Solvable potentials from below for a quadratic-plus-sextic potential on the line

(a) A particle on the line has H = −d²/dx² + V with V = x⁶/4 + x²/4 (ħ²/2m = 1). E₀ < E₁ < … are its levels among even states. Bound the first levels from below, each by its own solvable potential, and enclose the spacing E₁ − E₀.
(b) As in (a), with V = x⁶ + x²/4.
(c) As in (a), with V = 4x⁶ + x²/4.

Bounds are rounded outwards (lower ones down, upper ones up). Percentages and bounds on E₁ − E₀ come from the rounded numbers as printed.

(a) By symmetry all formulas are written for x > 0.

By the min–max principle, V ≥ V₀ + C everywhere puts each level at least C above the matching level of V₀. The best V₀ can differ for each n.

Level n = 0. The harmonic potential V₀ = 4x²/9 has levels eₙ = (2/3)(4n + 1). Since
  V − V₀ + 1/15 = x⁶/4 − 7x²/36 + 1/15 = (x² − 1/2)²(x²/4 + 67/288) + (5/288)(x² − 7/10)² ≥ 0
min–max gives E₀ ≥ 2/3 − 1/15 = 3/5.

Level n = 1. The harmonic potential V₀ = 9x²/4 has levels eₙ = (3/2)(4n + 1). Since
  V − V₀ + 9/4 = x⁶/4 − 2x² + 9/4 = (1/4)x²(x² − 2)² + (x² − 3/2)² ≥ 0
min–max gives E₁ ≥ 15/2 − 9/4 = 21/4.

Level n = 2. The harmonic potential V₀ = 4x² has levels eₙ = 2(4n + 1). Since
  V − V₀ + 17/3 = x⁶/4 − 15x²/4 + 17/3 = (1/4)x²(x² − 2)² + (x² − 19/8)² + 5/192 ≥ 0
min–max gives E₂ ≥ 18 − 17/3 = 37/3.

Upper bounds. The eigenvalues of H on any two-dimensional subspace, its Ritz values, lie above E₀ and E₁ in turn. Take φ = e^(−x²) and the orthogonal χ = (x² − 1/4)φ. Matrix elements are taken as (g, Hh) = ∫(g′h′ + Vgh). Averaging over the normalized φ², ⟨xⁿ⁺²⟩/⟨xⁿ⟩ = (n + 1)/4, so ⟨x²⟩ = 1/4, ⟨x⁴⟩ = 3/16, ⟨x⁶⟩ = 15/64, ⟨x⁸⟩ = 105/256 and ⟨x¹⁰⟩ = 945/1024. Then
  (φ, Hφ) = ⟨x⁶/4 + 17x²/4⟩ = 15/256 + 17/16 = 287/256
  (φ, Hχ) = ⟨x⁸/4 − x⁶/16 + 17x⁴/4 − 81x²/16⟩ = 105/1024 − 15/1024 + 51/64 − 81/64 = −195/512
  (χ, Hχ) = ⟨x¹⁰/4 − x⁸/8 + 273x⁶/64 − 81x⁴/8 + 401x²/64⟩ = 945/4096 − 105/2048 + 4095/4096 − 243/128 + 401/256 = 1735/2048
  ‖χ‖² = ⟨x⁴ − x²/2 + 1/16⟩ = 3/16 − 1/8 + 1/16 = 1/8
The Ritz values solve (E − 287/256)(E − 1735/256) = 38025/32768, so E₀ ≤ 1011/256 − √((181/64)² + 38025/32768) < 0.93 and E₁ ≤ 1011/256 + √((181/64)² + 38025/32768) < 6.98.

So 0.60 ≤ E₀ ≤ 0.93 and 5.25 ≤ E₁ ≤ 6.98, which gives 4.32 ≤ E₁ − E₀ ≤ 6.38. Numerically (not certified) the levels are 0.915, 6.734 and 15.778, so the lower bounds 0.60, 5.25 and 12.33 miss by 5.4%, 26% and 59% of the first spacing.

(b) Level n = 0. The harmonic potential V₀ = x² has levels eₙ = 4n + 1. Since
  V − V₀ + 1/4 = x⁶ − 3x²/4 + 1/4 = (x² − 1/2)²(x² + 1) ≥ 0
min–max gives E₀ ≥ 1 − 1/4 = 3/4.

Level n = 1. The harmonic potential V₀ = 4x² has levels eₙ = 2(4n + 1). Since
  V − V₀ + 17/6 = x⁶ − 15x²/4 + 17/6 = x²(x² − 1)² + 2(x² − 19/16)² + 5/384 ≥ 0
min–max gives E₁ ≥ 10 − 17/6 = 43/6.

Level n = 2. The harmonic potential V₀ = 9x² has levels eₙ = 3(4n + 1). Since
  V − V₀ + 10 = x⁶ − 35x²/4 + 10 = x²(x² − 7/4)² + (7/2)(x² − 27/16)² + 17/512 ≥ 0
min–max gives E₂ ≥ 27 − 10 = 17.

Upper bounds. Take φ = e^(−5x²/4) and the orthogonal χ = (x² − 1/5)φ. Averaging over the normalized φ², ⟨xⁿ⁺²⟩/⟨xⁿ⟩ = (n + 1)/5, so ⟨x²⟩ = 1/5, ⟨x⁴⟩ = 3/25, ⟨x⁶⟩ = 3/25, ⟨x⁸⟩ = 21/125 and ⟨x¹⁰⟩ = 189/625. Then
  (φ, Hφ) = ⟨x⁶ + 13x²/2⟩ = 3/25 + 13/10 = 71/50
  (φ, Hχ) = ⟨x⁸ − x⁶/5 + 13x⁴/2 − 63x²/10⟩ = 21/125 − 3/125 + 39/50 − 63/50 = −42/125
  (χ, Hχ) = ⟨x¹⁰ − 2x⁸/5 + 327x⁶/50 − 63x⁴/5 + 313x²/50⟩ = 189/625 − 42/625 + 981/1250 − 189/125 + 313/250 = 19/25
  ‖χ‖² = ⟨x⁴ − 2x²/5 + 1/25⟩ = 3/25 − 2/25 + 1/25 = 2/25
The Ritz values solve (E − 71/50)(E − 19/2) = 882/625, so E₀ ≤ 273/50 − √((101/25)² + 882/625) < 1.25 and E₁ ≤ 273/50 + √((101/25)² + 882/625) < 9.68.

So 0.75 ≤ E₀ ≤ 1.25 and 7.16 ≤ E₁ ≤ 9.68, which gives 5.91 ≤ E₁ − E₀ ≤ 8.93. Numerically (not certified) the levels are 1.221, 9.299 and 22.015, so the lower bounds 0.75, 7.16 and 17.00 miss by 5.8%, 26% and 62% of the first spacing.

(c) Level n = 0. The harmonic potential V₀ = x² has levels eₙ = 4n + 1. Since
  V − V₀ + 1/8 = 4x⁶ − 3x²/4 + 1/8 = (x² − 1/4)²(4x² + 2) ≥ 0
min–max gives E₀ ≥ 1 − 1/8 = 7/8.

Level n = 1. The harmonic potential V₀ = 9x² has levels eₙ = 3(4n + 1). Since
  V − V₀ + 5 = 4x⁶ − 35x²/4 + 5 = (x² − 5/6)²(4x² + 115/24) + (15/8)(x² − 17/18)² ≥ 0
min–max gives E₁ ≥ 15 − 5 = 10.

Level n = 2. The harmonic potential V₀ = 16x² has levels eₙ = 4(4n + 1). Since
  V − V₀ + 97/8 = 4x⁶ − 63x²/4 + 97/8 = (x² − 5/4)²(4x² + 1) + 9(x² − 13/12)² ≥ 0
min–max gives E₂ ≥ 36 − 97/8 = 191/8.

Upper bounds. Take φ = e^(−2x²) and the orthogonal χ = (x² − 1/8)φ. Averaging over the normalized φ², ⟨xⁿ⁺²⟩/⟨xⁿ⟩ = (n + 1)/8, so ⟨x²⟩ = 1/8, ⟨x⁴⟩ = 3/64, ⟨x⁶⟩ = 15/512, ⟨x⁸⟩ = 105/4096 and ⟨x¹⁰⟩ = 945/32768. Then
  (φ, Hφ) = ⟨4x⁶ + 65x²/4⟩ = 15/128 + 65/32 = 275/128
  (φ, Hχ) = ⟨4x⁸ − x⁶/2 + 65x⁴/4 − 321x²/32⟩ = 105/1024 − 15/1024 + 195/256 − 321/256 = −207/512
  (χ, Hχ) = ⟨4x¹⁰ − x⁸ + 261x⁶/16 − 321x⁴/16 + 1601x²/256⟩ = 945/8192 − 105/4096 + 3915/8192 − 963/1024 + 1601/2048 = 1675/4096
  ‖χ‖² = ⟨x⁴ − x²/4 + 1/64⟩ = 3/64 − 1/32 + 1/64 = 1/32
The Ritz values solve (E − 275/128)(E − 1675/128) = 42849/8192, so E₀ ≤ 975/128 − √((175/32)² + 42849/8192) < 1.69 and E₁ ≤ 975/128 + √((175/32)² + 42849/8192) < 13.55.

So 0.87 ≤ E₀ ≤ 1.69 and 10.00 ≤ E₁ ≤ 13.55, which gives 8.31 ≤ E₁ − E₀ ≤ 12.68. Numerically (not certified) the levels are 1.673, 12.991 and 30.921, so the lower bounds 0.87, 10.00 and 23.87 miss by 7.1%, 26% and 62% of the first spacing.